Building Bazley's bound for ¹A′, ³A′ and ³A″ in BeH₂⁴⁺ (isosceles triangle with apex angle 90°, R = 1.25 bohr)

Two electrons move in the continuum around fixed nuclei: Be and H(2) are each a distance R from H(1), at an angle of 90°, where R = 1.25. In atomic units Ĥ = h₁ + h₂ + 1/r₁₂, with h = −∇²/2 − 4/r_Be − 1/r_H(1) − 1/r_H(2). Energies omit the nuclear repulsion, 1/1.25 + 4/1.25 + 4/1.7678 ≈ 6.263. The point group is Cs, with Be at (0.47, 0, 0), H(1) at (−0.65, −0.56, 0) and H(2) at (−1.21, 0.56, 0). In each of the sectors ¹A′ (totally symmetric), ³A′ and ³A″ (transforming like z), the levels are E₀ ≤ E₁ ≤ …, with each multiplet counted once. Which configurations carry the lower bound on E₀?

Bounds are rounded outwards (lower ones down, upper ones up). Gaps and percentages come from the printed numbers.

The states of h below −1.38 are counted by the eigenvalues above 1 of its Birman–Schwinger kernel. Expanding that in 1518 Sturmians, with a bound on the rest, shows that eigenvalue number 15 is at most 0.953, so there are only 14: 10×a′ + 4×a″. Gaussian orbitals |i⟩ approximate those, and 11×a′ + 4×a″ more, marked °, allow for correlation. Bounds on their residuals prove h ≥ Σ eᵢ|i⟩⟨i| − 1.38(1 − P), where P projects on all 29. These are the main ones used below, with their radius about the centre of charge, their mean inverse distance from each kind of centre (which shows where they sit) and their e:

orbital | √⟨r²⟩ | ⟨1/r_Be⟩ | ⟨1/r_H(1)⟩ | ⟨1/r_H(2)⟩ | e
1a′ | 0.625 | 3.99 | 0.81 | 0.57 | −9.376
2a′ | 1.10 | 1.01 | 1.44 | 0.97 | −4.101
3a′ | 1.27 | 1.01 | 0.82 | 0.72 | −3.328
1a″ | 1.27 | 1.06 | 0.72 | 0.56 | −3.206
4a′ | 1.7 | 1.07 | 0.53 | 0.42 | −2.910
5a′ | 1.8 | 0.76 | 0.70 | 1.11 | −2.350
6a′ | 1.8 | 0.70 | 0.85 | 0.63 | −2.108
2a″ | 2.0 | 0.61 | 0.62 | 0.60 | −1.943
7a′ | 2.4 | 0.54 | 0.60 | 0.49 | −1.844
4a″ | 2.8 | 0.52 | 0.42 | 0.35 | −1.592
11a′° | 2.2 | 0.70 | 0.70 | 0.87 | −1.148
5a″° | 2.1 | 0.98 | 0.53 | 0.45 | −0.776
6a″° | 2.0 | 0.88 | 0.85 | 0.59 | −0.527
8a″° | 0.96 | 2.50 | 0.81 | 0.58 | 2.188
19a′° | 0.94 | 3.01 | 1.32 | 0.68 | 2.513
21a′° | 0.95 | 5.28 | 0.76 | 0.55 | 5.319

Without repulsion a configuration has its bare energy, the sum of its e. A state with an electron outside P is only known to lie above −9.376 − 1.38 = −10.756, a ceiling on every bound from these orbitals. Bazley's projection restores part of the repulsion: by Cauchy–Schwarz, 1/r₁₂ is at least the operator that is (Q r₁₂ Q)⁻¹ on a set Q of configurations and 0 elsewhere, so that replacement lowers every level. A bound is set either by an eigenvalue of the matrix inside Q or by something left outside. Q starts from the lowest configuration. Each later step adds the lowest one outside if that holds the bound down, and otherwise the one that gains most at that step. The first few give a certificate: with their bare energies D on a diagonal and a rounded matrix M ≥ Q r₁₂ Q, completing squares in D + M⁻¹ − x leaves as many negative ones as there are eigenvalues below x. That is done with the exact M⁻¹ and shown rounded, without terms under 0.0005, and rounding M and x can leave it a little below the table's row for the same configurations. The conclusions use each table's last row, and not these short certificates.

¹A′ has 21·22/2 (a′⊗a′) + 8·9/2 (a″⊗a″) = 267 configurations. From above, 128 correlated Gaussians give −16.4110, which leaves 2.3410 to recover from bare (1a′)².

added to Q | its bare energy | bound set by | E₀ ≥ | recovered
(1a′)² | −9.376 − 9.376 = −18.752 | Q's matrix | −16.929 | 77.9%
1a′ 4a′ | −9.376 − 2.910 = −12.286 | Q's matrix | −16.894 | 79.4%
1a′ 21a′° | −9.376 + 5.319 = −4.057 | Q's matrix | −16.857 | 80.9%
1a′ 2a′ | −9.376 − 4.101 = −13.477 | Q's matrix | −16.834 | 81.9%
1a′ 19a′° | −9.376 + 2.513 = −6.863 | Q's matrix | −16.822 | 82.4%
1a′ 5a′ | −9.376 − 2.350 = −11.726 | Q's matrix | −16.810 | 83.0%
1a′ 11a′° | −9.376 − 1.148 = −10.524 | Q's matrix | −16.796 | 83.6%
all 267 |  | Q's matrix | −16.571 | 93.2%

For the first three, with x = −16.863:

rows of M | rows of M⁻¹, to four decimals | diagonal of D + M⁻¹ − x
0.550  −0.128  −0.079 | 1.9022  0.2009  0.2598 | 0.0132
−0.128  1.357  −0.112 | 0.2009  0.7685  0.1533 | 5.3455
−0.079  −0.112  0.665 | 0.2598  0.1533  1.5604 | 14.3664

The quadratic form is about 14.366(v₃ + 0.018v₁ + 0.011v₂)² + 5.344(v₂ + 0.037v₁)² + 0.0012v₁². Outside Q nothing is below 1a′ 2a′ at −13.477, so E₀ ≥ −16.863, against the table's −16.857.

³A′ has 21·20/2 (a′⊗a′) + 8·7/2 (a″⊗a″) = 238 configurations. From above, 256 correlated Gaussians give −12.6603, which leaves 0.8167 to recover from bare 1a′ 2a′.

added to Q | its bare energy | bound set by | E₀ ≥ | recovered
1a′ 2a′ | −9.376 − 4.101 = −13.477 | Q's matrix | −12.745 | 89.6%
1a′ 5a′ | −9.376 − 2.350 = −11.726 | Q's matrix | −12.730 | 91.5%
1a′ 7a′ | −9.376 − 1.844 = −11.220 | Q's matrix | −12.723 | 92.3%
1a′ 11a′° | −9.376 − 1.148 = −10.524 | Q's matrix | −12.715 | 93.3%
1a′ 6a′ | −9.376 − 2.108 = −11.484 | Q's matrix | −12.711 | 93.8%
1a′ 19a′° | −9.376 + 2.513 = −6.863 | Q's matrix | −12.707 | 94.3%
2a′ 4a′ | −4.101 − 2.910 = −7.011 | 1a′ 3a′ | −12.704 | 94.6%
all 238 |  | Q's matrix | −12.669 | 98.9%

For the first three, with x = −12.724:

rows of M | rows of M⁻¹, to four decimals | diagonal of D + M⁻¹ − x
1.366  −0.281  −0.208 | 0.7631  0.1078  0.0584 | 0.0101
−0.281  1.891  0.182 | 0.1078  0.5480  −0.0325 | 1.5460
−0.208  0.182  2.381 | 0.0584  −0.0325  0.4276 | 1.9316

The quadratic form is about 1.932(v₃ + 0.030v₁ − 0.017v₂)² + 1.545(v₂ + 0.070v₁)² + 0.0007v₁². Outside Q nothing is below 1a′ 3a′ at −12.704, so E₀ ≥ −12.724, against the table's −12.723.

³A″ has 21·8 (a′⊗a″) = 168 configurations. From above, 256 correlated Gaussians give −11.6931, which leaves 0.8889 to recover from bare 1a′ 1a″.

added to Q | its bare energy | bound set by | E₀ ≥ | recovered
1a′ 1a″ | −9.376 − 3.206 = −12.582 | Q's matrix | −11.792 | 88.9%
1a′ 4a″ | −9.376 − 1.592 = −10.968 | Q's matrix | −11.775 | 90.8%
1a′ 5a″° | −9.376 − 0.776 = −10.152 | Q's matrix | −11.763 | 92.1%
1a′ 2a″ | −9.376 − 1.943 = −11.319 | Q's matrix | −11.754 | 93.1%
1a′ 8a″° | −9.376 + 2.188 = −7.188 | Q's matrix | −11.747 | 93.9%
1a″ 4a′ | −3.206 − 2.910 = −6.116 | Q's matrix | −11.743 | 94.4%
1a′ 6a″° | −9.376 − 0.527 = −9.903 | Q's matrix | −11.738 | 94.9%
all 168 |  | Q's matrix | −11.705 | 98.7%

For the first three, with x = −11.765:

rows of M | rows of M⁻¹, to four decimals | diagonal of D + M⁻¹ − x
1.266  −0.318  −0.162 | 0.8355  0.1250  0.1108 | 0.0185
−0.318  2.563  −0.495 | 0.1250  0.4310  0.1312 | 1.2280
−0.162  −0.495  1.781 | 0.1108  0.1312  0.6080 | 2.2210

The quadratic form is about 2.221(v₃ + 0.050v₁ + 0.059v₂)² + 1.220(v₂ + 0.097v₁)² + 0.0014v₁². Outside Q nothing is below 1a′ 2a″ at −11.319, so E₀ ≥ −11.765, against the table's −11.763.

Taking out of the full Q every configuration with an orbital of one symmetry lowers the bounds by:

orbitals | ¹A′ | ³A′ | ³A″
a′ | 2.181 (to bare (1a′)²) | 0.808 (to bare 1a′ 2a′) | 0.877 (to bare 1a′ 1a″)
a″ | 0.033 | 0.003 | 0.877 (to bare 1a′ 1a″)

The full bounds took 10 s. In the vector that attains each (uncertified), the slack comes from the projected repulsion and from replacing h by e. Those two parts reach from the unrounded bound up to that vector's own true energy, and so need not add up to the gap to the Gaussians' upper bound. That gap is also given relative to the ionization energy (the ion's ground energy, from a separate trial function, less this level's upper bound: −9.374 + 16.411 = 7.037 for ¹A′, −9.374 + 12.660 = 3.286 for ³A′, −9.374 + 11.693 = 2.319 for ³A″).

sector | leading weights | true − projected repulsion | ⟨h₁ + h₂⟩ − bare | gap
¹A′ | (1a′)² 0.987, 1a′ 2a′ 0.0039, 1a′ 4a′ 0.0036 | 2.2466 − 2.0836 = 0.1630 | 0.0120 | 0.1600 (2.3%)
³A′ | 1a′ 2a′ 0.981, 1a′ 5a′ 0.0088, 1a′ 4a′ 0.0024 | 0.7760 − 0.7714 = 0.0046 | 0.0048 | 0.0087 (0.26%)
³A″ | 1a′ 1a″ 0.965, 1a′ 4a″ 0.015, 1a′ 2a″ 0.014 | 0.8261 − 0.8184 = 0.0077 | 0.0059 | 0.0119 (0.51%)